H in a slab of width 20, m = 2: a two-sided bound from Temple's inequality, and the terms that raise the lower bound

An electron moves at distance r from a nucleus of charge 1 fixed at the origin. A hard wall confines it to −10 ≤ z ≤ 10. E is the lowest level with angular momentum 2 about the z axis. In atomic units
  H = −∇²/2 + V, with V = −1/r.
The task is to bound E from both sides, without a basis set. Proved bounds are rounded outwards at each step, starting from unrounded values. The window and the final percentages come from the printed energies, and a number after “at most” is rounded up.

The configurations are |z| ≤ r with −10 ≤ z ≤ 10. The lowest state is unique and has no nodes beyond those that its symmetry forces, so it is χ times a function of r and z that is even in z, where χ = (x + iy)². As ∇²χ = 0, ∇²(χf) = χΔf, where Δf = ∇²f + 2∇χ·∇f/χ. Then
  |∇r|² = 1, |∇z|² = 1, ∇r·∇z = z/r, Δr = 6/r, Δz = 0.

Let E₁ be the next level among states of this form, or the start of their continuum if there is none. On these states (H − E)(H − E₁) ≥ 0, as no level lies between. For a trial state with mean ⟨H⟩ < E₁ and variance σ² = ⟨H²⟩ − ⟨H⟩², that gives
  ⟨H⟩ − σ²/(E₁ − ⟨H⟩) ≤ E ≤ ⟨H⟩ (Temple's inequality).
E₁ may be replaced by a proved lower bound that is still above ⟨H⟩, but not by a variational estimate, which is too high. So first bound E₁ from below.

Share the kinetic energy between K = −κ∇²/2 − 1/r and L = −η²∇²/2, with κ + η² = 1.
Take K first, without the wall. This is hydrogen-like, with levels −1/(2κn²), and among all states with this angular momentum about the axis there is one with n = 3 below those with n = 4. So its two lowest levels are at least K₀ = −1/(18κ) and K₁ = −1/(32κ).
Now take L. Motion along the walls is free, so the spectrum is continuous from its lowest point, and motion between them costs at least η²π²/800, where π² > 9.86. So its two lowest levels are at least L₀ = 0.01232η² and L₁ = 0.01232η².
By Weyl's inequality, E₁ is at least K₁ + L₀ and at least K₀ + L₁. Scan η from 0 to 0.95 in steps of 0.05. Some of the results, including the best, are:
  η | K₁ + L₀ | K₀ + L₁
  0 | −0.0313 | −0.0556
  0.3 | −0.0333 | −0.0600
  0.6 | −0.0444 | −0.0824
  0.9 | −0.1545 | −0.2825
The best is η = 0, which proves E₁ ≥ −0.0313.

Another way is to use 1/r ≤ 1/ρ, where ρ is the distance from the axis. The motions along and across the axis then separate. Across it, there is a two-dimensional hydrogen-like atom, with levels −1/(2n²), and with this angular momentum the lowest two have n = 5/2 and 7/2, and are −2/25 and −2/49. Along it, the levels between the walls are at least j²π²/800, and as π² > 9.86, those with j = 1 and 3 are at least 0.01232 and 0.1109. Exciting one or the other gives at least −0.0285 or 0.0309, which proves E₁ ≥ −0.0285.

The better of these is E₁ ≥ −0.0285. Now take ψ = χwP exp(−S), where w = 100 − z² vanishes on the wall. For any function g,
  H(χg exp(−S)) = χ(Wg + ∇S·∇g − Δg/2) exp(−S), with W = V + ΔS/2 − |∇S|²/2.
The variance is the mean square of Hψ/ψ − ⟨H⟩, the deviation of the local energy. Each round shows how much of it lies in a few regions, but chooses its term by scanning a fixed list of 10 terms for P and 2 for S. A constant in a denominator is tried at two values, and the better is used. Terms are ranked by the lower bound that they give. The best term, one of the next four, the one with the lowest ⟨H⟩ and a few drawn at random are shortlisted and optimized more thoroughly, and the best of them is kept. A large variational calculation, which is no part of the proof, is done first to set the regions and the constants, to measure gains and to judge when to stop.
The tables below are only computed. Those of the shortlists use unrounded values, and leave out near-ties with the best. For each state that is kept, P is optimized again after S is rounded, and ⟨H⟩ and σ² are enclosed by quadrature with rigorous error bounds.

Start with S = 0.3r and P = 1.
Then ⟨H⟩ ≈ −0.051293 and σ² ≤ 1.24×10⁻⁴. Temple's correction is at most 1.24×10⁻⁴/0.0227 ≤ 0.00547, which proves −0.05677 ≤ E ≤ −0.05129.

Round 1. Of four regions, which may overlap, those with the most variance are:
  region | probability | share of σ² | mean deviation there
  r < 5.3 | 6% | 8% | −0.011
  r > 15 | 15% | 18% | 0.006
  |z| > 5.6 | 6% | 60% | −0.024
With all the parameters optimized again for each shortlisted term:
  term | its coefficient | ⟨H⟩ | σ² | lower bound
  z² in S | −0.0079 | −0.052665 | 1.08×10⁻⁵ | −0.05311
  1/(50 + r²) in P | 77 | −0.049971 | 1.34×10⁻⁴ | −0.05623
  1/(5 + r) in P | 140000 | −0.049347 | 1.42×10⁻⁴ | −0.05617
  z² in P | 0.0086 | −0.052569 | 2.68×10⁻⁵ | −0.05368
  z⁴ in P | 0.000076 | −0.052165 | 5.25×10⁻⁵ | −0.05438
Keep z² in S. Rounded, S = 0.336r − 0.008z² and P = 1.
Then ⟨H⟩ ≈ −0.0526650 and σ² ≤ 1.08×10⁻⁵. Temple's correction is at most 1.08×10⁻⁵/0.0241 ≤ 4.49×10⁻⁴, which proves −0.053115 ≤ E ≤ −0.052665.

Round 2. Of four regions, which may overlap, those with the most variance are:
  region | probability | share of σ² | mean deviation there
  r > 15 | 9% | 40% | 0.0028
  |z| < 0.35 | 8% | 1% | −0.00070
  |z| > 5.6 | 9% | 90% | 0.001
With all the parameters optimized again for each shortlisted term:
  term | its coefficient | ⟨H⟩ | σ² | lower bound
  rz² in P | −0.00010 | −0.0526793 | 9.06×10⁻⁶ | −0.053054
  z² in P | no gain (meaning under about 1% of what is left to gain)
  r³ in P | −0.000041 | −0.0526437 | 9.12×10⁻⁶ | −0.053022
  r² in S | 0.0011 | −0.0526831 | 9.11×10⁻⁶ | −0.053060
Keep r³ in P, although r² in S gives a lower ⟨H⟩. Rounded, S = 0.335r − 0.009z² and P = 1 − 0.00004r³.
Then ⟨H⟩ ≈ −0.0526446 and σ² ≤ 9.12×10⁻⁶. Temple's correction is at most 9.12×10⁻⁶/0.0241 ≤ 3.79×10⁻⁴, which proves −0.053024 ≤ E ≤ −0.052644.

Round 3. Of four regions, which may overlap, those with the most variance are:
  region | probability | share of σ² | mean deviation there
  r > 15 | 7% | 36% | −0.0024
  |z| < 0.35 | 8% | 4% | −0.0011
  |z| > 5.6 | 8% | 61% | 0.0016
With all the parameters optimized again for each shortlisted term:
  term | its coefficient | ⟨H⟩ | σ² | lower bound
  r in P | no gain
  1/(20 + r) in P | no gain
  z⁴ in P | 0.0000093 | −0.0525698 | 9.39×10⁻⁶ | −0.052960
  rz² in P | −0.000038 | −0.0526784 | 8.13×10⁻⁶ | −0.053015
  z² in P | no gain
Keep z⁴ in P, although rz² in P gives a lower ⟨H⟩. Rounded, S = 0.334r − 0.008z² and P = 1 − 0.00005r³ + 0.00001z⁴.
Then ⟨H⟩ ≈ −0.0525997 and σ² ≤ 8.72×10⁻⁶. Temple's correction is at most 8.72×10⁻⁶/0.0240 ≤ 3.64×10⁻⁴, which proves −0.052964 ≤ E ≤ −0.052599.

Round 4. Of four regions, which may overlap, those with the most variance are:
  region | probability | share of σ² | mean deviation there
  r > 15 | 6% | 57% | −0.0039
  |z| < 0.35 | 9% | 4% | within ±0.00005
  |z| > 5.6 | 8% | 53% | −0.0003
With all the parameters optimized again for each shortlisted term:
  term | its coefficient | ⟨H⟩ | σ² | lower bound
  z²/(20 + r) in P | −0.035 | −0.0525706 | 9.24×10⁻⁶ | −0.052954
  1/(200 + r²) in P | −51 | −0.0525713 | 9.16×10⁻⁶ | −0.052952
  z² in P | −0.0054 | −0.0526874 | 4.76×10⁻⁶ | −0.052884
  rz² in P | −0.00036 | −0.0527097 | 1.79×10⁻⁶ | −0.052784
Keep rz² in P. Rounded, S = 0.337r − 0.011z² and P = 1 + 0.000008r³ + 0.000028z⁴ − 0.00037rz².
Then ⟨H⟩ ≈ −0.05271036 and σ² ≤ 1.79×10⁻⁶. Temple's correction is at most 1.79×10⁻⁶/0.0242 ≤ 7.40×10⁻⁵, which proves −0.0527844 ≤ E ≤ −0.0527103.

Round 5. Of four regions, which may overlap, those with the most variance are:
  region | probability | share of σ² | mean deviation there
  r > 15 | 9% | 45% | 0.0019
  |z| < 0.35 | 9% | 7% | −0.0004
  |z| > 5.6 | 8% | 50% | −0.0005
With all the parameters optimized again for each shortlisted term:
  term | its coefficient | ⟨H⟩ | σ² | lower bound
  r² in S | 0.00051 | −0.0527254 | 1.27×10⁻⁶ | −0.052778
  1/(20 + r + z) + 1/(20 + r − z) in P | −3.8 | −0.0527236 | 1.14×10⁻⁶ | −0.052771
  r in P | 0.036 | −0.0527285 | 1.01×10⁻⁶ | −0.052770
  1/(50 + r²) in P | −4.6 | −0.0527203 | 1.43×10⁻⁶ | −0.052779
Keep r in P. Rounded, S = 0.37r − 0.012z² and P = 1 + 0.000009r³ + 0.000046z⁴ − 0.00066rz² + 0.04r.
Then ⟨H⟩ ≈ −0.05272948 and σ² ≤ 9.90×10⁻⁷. Temple's correction is at most 9.90×10⁻⁷/0.0242 ≤ 4.10×10⁻⁵, which proves −0.0527705 ≤ E ≤ −0.0527294.

Round 6. Of four regions, which may overlap, those with the most variance are:
  region | probability | share of σ² | mean deviation there
  r < 5.3 | 8% | 15% | −0.0002
  r > 15 | 8% | 21% | 0.0003
  |z| > 5.6 | 8% | 63% | −0.0008
With all the parameters optimized again for each shortlisted term:
  term | its coefficient | ⟨H⟩ | σ² | lower bound
  z²/(5 + r) in P | −0.028 | −0.05272970 | 5.94×10⁻⁷ | −0.0527542
  1/(200 + r²) in P | −47 | −0.05272999 | 8.85×10⁻⁷ | −0.0527665
  r² in P | 0.0025 | −0.05272892 | 8.53×10⁻⁷ | −0.0527641
  1/(5 + r + z) + 1/(5 + r − z) in P | −0.19 | −0.05272662 | 9.98×10⁻⁷ | −0.0527678
Keep z²/(5 + r) in P, although 1/(200 + r²) in P gives a lower ⟨H⟩. Rounded, S = 0.374r − 0.014z² and P = 1 + 0.000016r³ + 0.000053z⁴ − 0.00078rz² + 0.045r − 0.026z²/(5 + r).
Then ⟨H⟩ ≈ −0.05272991 and σ² ≤ 5.92×10⁻⁷. Temple's correction is at most 5.92×10⁻⁷/0.0242 ≤ 2.45×10⁻⁵, which proves −0.0527545 ≤ E ≤ −0.0527299.

Round 7. Of four regions, which may overlap, those with the most variance are:
  region | probability | share of σ² | mean deviation there
  r < 5.3 | 8% | 4% | −0.00009
  r > 15 | 8% | 34% | 0.0005
  |z| > 5.6 | 8% | 76% | −0.0006
With all the parameters optimized again for each shortlisted term:
  term | its coefficient | ⟨H⟩ | σ² | lower bound
  r² in S | no gain
  1/(200 + r²) in P | −48 | −0.05273065 | 4.91×10⁻⁷ | −0.0527509
  r² in P | 0.0018 | −0.05273007 | 5.11×10⁻⁷ | −0.0527512
  z² in P | 0.0094 | −0.05272766 | 4.57×10⁻⁷ | −0.0527465
  1/(20 + r) in P | 520 | −0.05273036 | 4.99×10⁻⁷ | −0.0527510
Keep z² in P, although 1/(200 + r²) in P gives a lower ⟨H⟩. Rounded, S = 0.383r − 0.013z² and P = 1 + 0.00005r³ + 0.000058z⁴ − 0.00123rz² + 0.056r − 0.094z²/(5 + r) + 0.0095z².
Then ⟨H⟩ ≈ −0.05272702 and σ² ≤ 4.81×10⁻⁷. Temple's correction is at most 4.81×10⁻⁷/0.0242 ≤ 1.99×10⁻⁵, which proves −0.0527470 ≤ E ≤ −0.0527270.

Round 8. Of four regions, which may overlap, those with the most variance are:
  region | probability | share of σ² | mean deviation there
  r < 5.3 | 8% | 10% | −0.00016
  r > 15 | 9% | 50% | 0.0010
  |z| > 5.6 | 8% | 58% | within ±0.00005
With all the parameters optimized again for each shortlisted term:
  term | its coefficient | ⟨H⟩ | σ² | lower bound
  z²/(20 + r) in P | −1.4 | −0.05272579 | 4.63×10⁻⁷ | −0.0527449
  1/(5 + r + z) + 1/(5 + r − z) in P | 0.47 | −0.05273086 | 2.93×10⁻⁷ | −0.0527429
  r² in P | 0.0022 | −0.05273134 | 2.71×10⁻⁷ | −0.0527425
  1/(20 + r) in P | −600 | −0.05273127 | 2.84×10⁻⁷ | −0.0527430
Keep r² in P. Rounded, S = 0.4r − 0.0135z² and P = 1 + 0.00001r³ + 0.000073z⁴ − 0.00157rz² + 0.064r − 0.104z²/(5 + r) + 0.0111z² + 0.0022r².
Then ⟨H⟩ ≈ −0.05273127 and σ² ≤ 2.77×10⁻⁷. Temple's correction is at most 2.77×10⁻⁷/0.0242 ≤ 1.15×10⁻⁵, which proves −0.0527428 ≤ E ≤ −0.0527312.
Only eight rounds were planned, so stop here.

The window is 1.2×10⁻⁵ wide. The large variational calculation gives E ≈ −0.0527319 and E₁ ≤ −0.023 (computed). So 94% of the window lies below E, and a better bound on E₁ could cut Temple's correction by at most 19%.